The size of the ground state of the Cornell potential for bottomonium, from energies alone

In the continuum in three dimensions, H = −0.2∇² + V(r), in GeV and GeV⁻¹, for two quarks of mass 5, with V(r) = −0.25/r + 0.15r. Without its wavefunction, bound the ground state's kinetic energy ⟨T⟩, ⟨r²⟩, ⟨1/r⟩, the density at the origin, and the polarizability α, defined by the second-order shift −½αF² under a potential Fz. Each gap is relative to the middle of its interval.

Bounds are rounded outwards (lower ones down, upper ones up), and the least transition energy Δ is rounded down. Gaps and other percentages come from the printed numbers.

Validated node counts give 0.1619368 < E < 0.1619369 for the ground state, and put the lowest p level above 0.4311291. So every dipole transition costs at least Δ = 0.269192. The Thomas–Reiche–Kuhn sum Σ(Eₙ − E)|⟨n|z|0⟩|² = 0.2 then gives ⟨r²⟩ ≤ 0.6/Δ ≤ 2.2289 and ⟨T⟩ ≥ 3Δ/4 ≥ 0.20189 (Bertlmann–Martin).

For any f, the ground-state energy E(δ) of H + δf is concave in δ, with slope ⟨f⟩ at 0. So ⟨f⟩ lies between (E(δ) − E)/δ and (E − E(−δ))/δ, which need only lower bounds on E(±δ) and the upper bound on E. A numerical wavefunction was used to choose the size of δ, but any δ gives valid bounds.

For f = T, which changes the mass:
δ | E(δ) above | lower | E(−δ) above | upper | gap
0.1 | 0.18377 | 0.218 | 0.13755 | 0.244 | 11%
0.02 | 0.1664882 | 0.2275 | 0.1572843 | 0.2327 | 2.3%
0.004 | 0.1628550 | 0.2295 | 0.1610146 | 0.2306 | 0.48%

For f = r², H − δf is unbounded below, which gives no upper bound:
δ | E(δ) above | lower
0.01 | 0.18217 | 2.02
0.002 | 0.1661475 | 2.105
0.0004 | 0.1627863 | 2.1235

For f = 1/r:
δ | E(δ) above | lower | E(−δ) above | upper | gap
0.02 | 0.182776 | 1.041 | 0.140511 | 1.072 | 2.9%
0.004 | 0.1661510 | 1.0535 | 0.1576992 | 1.0595 | 0.57%
0.0008 | 0.1627815 | 1.0557 | 0.1610912 | 1.0572 | 0.14%

For f = V′ = 0.25/r² + 0.15:
δ | E(δ) above | lower | E(−δ) above | upper | gap
0.02 | 0.174553 | 0.630 | 0.148470 | 0.674 | 6.7%
0.004 | 0.1645232 | 0.6465 | 0.1593167 | 0.6551 | 1.3%
0.0008 | 0.1624568 | 0.6498 | 0.1614155 | 0.6518 | 0.31%

From ⟨T⟩ ≤ 0.2306, Heisenberg's inequality gives ⟨r²⟩ ≥ 0.45/⟨T⟩ ≥ 1.9514, and its Coulomb version gives ⟨1/r⟩ ≤ √(⟨T⟩/0.2) ≤ 1.0738. The first is exact for a Gaussian and the second for an exponential. At the uncertified true values, ⟨T⟩ ≈ 0.23006, ⟨r²⟩ ≈ 2.1285 and ⟨1/r⟩ ≈ 1.0565, these two inequalities miss by 8.1% and 1.5%, while the sum rule misses ⟨r²⟩ by 4.7% and ⟨T⟩ by 12%.

Altogether 2.1235 ≤ ⟨r²⟩ ≤ 2.2289. Since α = 2Σ|⟨n|z|0⟩|²/(Eₙ − E), Cauchy–Schwarz with the sum rule gives α ≥ ⟨r²⟩²/0.9 ≥ 5.01 (Kirkwood), and replacing each denominator by Δ gives α ≤ 2⟨r²⟩/(3Δ) ≤ 5.52. By Schwinger's identity, |ψ(0)|² = ⟨V′⟩/(0.8π) is between 0.25854 and 0.25935.

The same steps for other parameters, each with its own small δ:
- V = −0.25/r + 0.2r has Δ = 0.31181 and 0.2338 ≤ ⟨T⟩ ≤ 0.2634, so 1.708 ≤ ⟨r²⟩ ≤ 1.925, which miss the uncertified 1.8472 by 7.5% and 4.2%. Concavity gives ⟨r²⟩ ≥ 1.841, so 3.76 ≤ α ≤ 4.12.
- V = −0.4/r + 0.15r has Δ = 0.36303 and 0.2722 ≤ ⟨T⟩ ≤ 0.3428, so 1.312 ≤ ⟨r²⟩ ≤ 1.653, which miss the uncertified 1.5173 by 14% and 8.9%. Concavity gives ⟨r²⟩ ≥ 1.512, so 2.54 ≤ α ≤ 3.04.
- V = −0.4/r + 0.2r has Δ = 0.40866 and 0.3064 ≤ ⟨T⟩ ≤ 0.3769, so 1.193 ≤ ⟨r²⟩ ≤ 1.469, which miss the uncertified 1.3616 by 12% and 7.9%. Concavity gives ⟨r²⟩ ≥ 1.354, so 2.03 ≤ α ≤ 2.40.
- V = −0.6/r + 0.15r has Δ = 0.53996 and 0.4049 ≤ ⟨T⟩ ≤ 0.5726, so 0.7858 ≤ ⟨r²⟩ ≤ 1.112, which miss the uncertified 0.96533 by 19% and 15%. Concavity gives ⟨r²⟩ ≥ 0.9581, so 1.01 ≤ α ≤ 1.38.
- V = −0.6/r + 0.2r has Δ = 0.58749 and 0.4406 ≤ ⟨T⟩ ≤ 0.6054, so 0.7433 ≤ ⟨r²⟩ ≤ 1.022, which miss the uncertified 0.90027 by 17% and 14%. Concavity gives ⟨r²⟩ ≥ 0.8947, so 0.889 ≤ α ≤ 1.16.